Is there a gap in a chain that penalizes one entangled pair state?

Each site of an infinite chain has the states |0⟩, |1⟩, |2⟩, |3⟩, and H = Σhᵢ, where hᵢ acts on 2 consecutive sites as P₁, the projector on
P₁: |03⟩ + 3|10⟩ + 2|21⟩ − 2|32⟩
Bound Δ, the infimum of the positive spectrum over all finite defects and domain walls between zero-energy states.

All bounds are rounded outwards (lower ones down, upper ones up). The percentage after “at least” comes from the printed bounds, and is rounded down.

The moves conserve the count N(1) + N(3). Up to period 3, the repeating patterns on which no term acts are 0, 1, 2, 3, 02, 13, 002, 012, 013, 022, 023, 113, 123 and 133.

Upper bounds. H maps a finite defect in such patterns only to other shapes and positions of it, and any positive level among these is at least Δ (z is the Bloch phase per step, tried at ±1). A search of hundreds of defects for low levels gave these examples:
- …000 3 222…, …000 10 222… and …000 21 222… form a closed class, which travels in steps of 1. On it 18H = [[5−2z−2z⁻¹,3−6z⁻¹,2−4z⁻¹], [3−6z,9,6], [2−4z,6,4]]. At z = 1 there are 2 zero modes, and the next level is 7/9.
- …111 0 333…, …111 21 333… and …111 32 333… form a closed class, which travels in steps of 1. On it 18H = [[10+3z+3z⁻¹,6+2z⁻¹,−6−2z⁻¹], [6+2z,4,−4], [−6−2z,−4,4]]. At z = −1 there are 2 zero modes, and the next level is 2/3.
- …222 1 000…, …222 03 000… and …222 32 000… form a closed class, which travels in steps of 1. On it 18H = [[13+6z+6z⁻¹,2+3z⁻¹,−4−6z⁻¹], [2+3z,1,−2], [−4−6z,−2,4]]. At z = −1 there are 2 zero modes, and the next level is 1/3.

On 3 sites, h₁+h₂ splits the strings on which it acts into connected classes:
003 010 021 032 102 212 322: [[1,3,2,−2,0,0,0], [3,9,6,−6,0,0,0], [2,6,4,−4,0,0,0], [−2,−6,−4,5,3,2,−2], [0,0,0,3,9,6,−6], [0,0,0,2,6,4,−4], [0,0,0,−2,−6,−4,4]]/18, eigenvalues 0 (×5), 8/9, 10/9
030 100 203 210 221 232 320: [[1,3,0,2,0,0,−2], [3,9,0,6,0,0,−6], [0,0,1,3,2,−2,0], [2,6,3,13,6,−6,−4], [0,0,2,6,4,−4,0], [0,0,−2,−6,−4,4,0], [−2,−6,0,−4,0,0,4]]/18, eigenvalues 0 (×5), 2/3, 4/3
031 101 211 303 310 321 332: [[1,3,2,0,0,−2,0], [3,9,6,0,0,−6,0], [2,6,4,0,0,−4,0], [0,0,0,1,3,2,−2], [0,0,0,3,9,6,−6], [−2,−6,−4,2,6,8,−4], [0,0,0,−2,−6,−4,4]]/18, eigenvalues 0 (×5), 7/9, 11/9
033 103 110 121 132 213 323: [[1,3,0,0,0,2,−2], [3,10,3,2,−2,6,−6], [0,3,9,6,−6,0,0], [0,2,6,4,−4,0,0], [0,−2,−6,−4,4,0,0], [2,6,0,0,0,4,−4], [−2,−6,0,0,0,−4,4]]/18, eigenvalues 0 (×5), 5/6, 7/6

Lower bounds. Let εₘ be the least nonzero level of m consecutive terms with open ends. Terms more than 1 apart commute, so their products are ≥ 0, and ‖h‖ ≤ 1. Squaring the block and adding its translates, as Knabe did, then gives Δ ≥ (mεₘ − 1)/(m − 1). A semidefinite program also finds a γ for which H² − γH splits into positive m-term pieces and positive distant products, so Δ ≥ γ.
m | largest matrix | εₘ ≥ | in the class of | Knabe | unknowns in the program | γ | seconds
2 | 7 | 2/3 | 030 | 1/3 | 1 | 1/3 | 0.03
3 | 28 | 0.5285 | 0300 | 0.292 | – | not run | 0.02
4 | 58 | 0.4606 | 03000 | 0.2808 | – | not run | 0.06
5 | 232 | 0.4226 | 030000 | 0.278 | – | not run | 0.3

A short certificate, checked exactly, is M = {h₁,h₂} + (1/3)h₁ + (1/3)h₂ ≥ 0, with h² = h. The anticommutators have total weight 1 at distance 1, as in H², and farther terms commute and have products ≥ 0. So the translates of M add up to at most H² − (1/3)H, and Δ ≥ 1/3. On each class of connected states on which a term acts, M is
003 010 021 032 102 212 322: eigenvalues 0 (×5), 16/81, 40/81
030 100 203 210 221 232 320: eigenvalues 0 (×6), 8/9
031 101 211 303 310 321 332: eigenvalues 0 (×5), 7/81, 55/81
033 103 110 121 132 213 323: eigenvalues 0 (×5), 5/36, 7/12

The certificate meets the last defect's level, so Δ = 1/3 exactly. The level ε₅ exceeds Δ by at least 26%.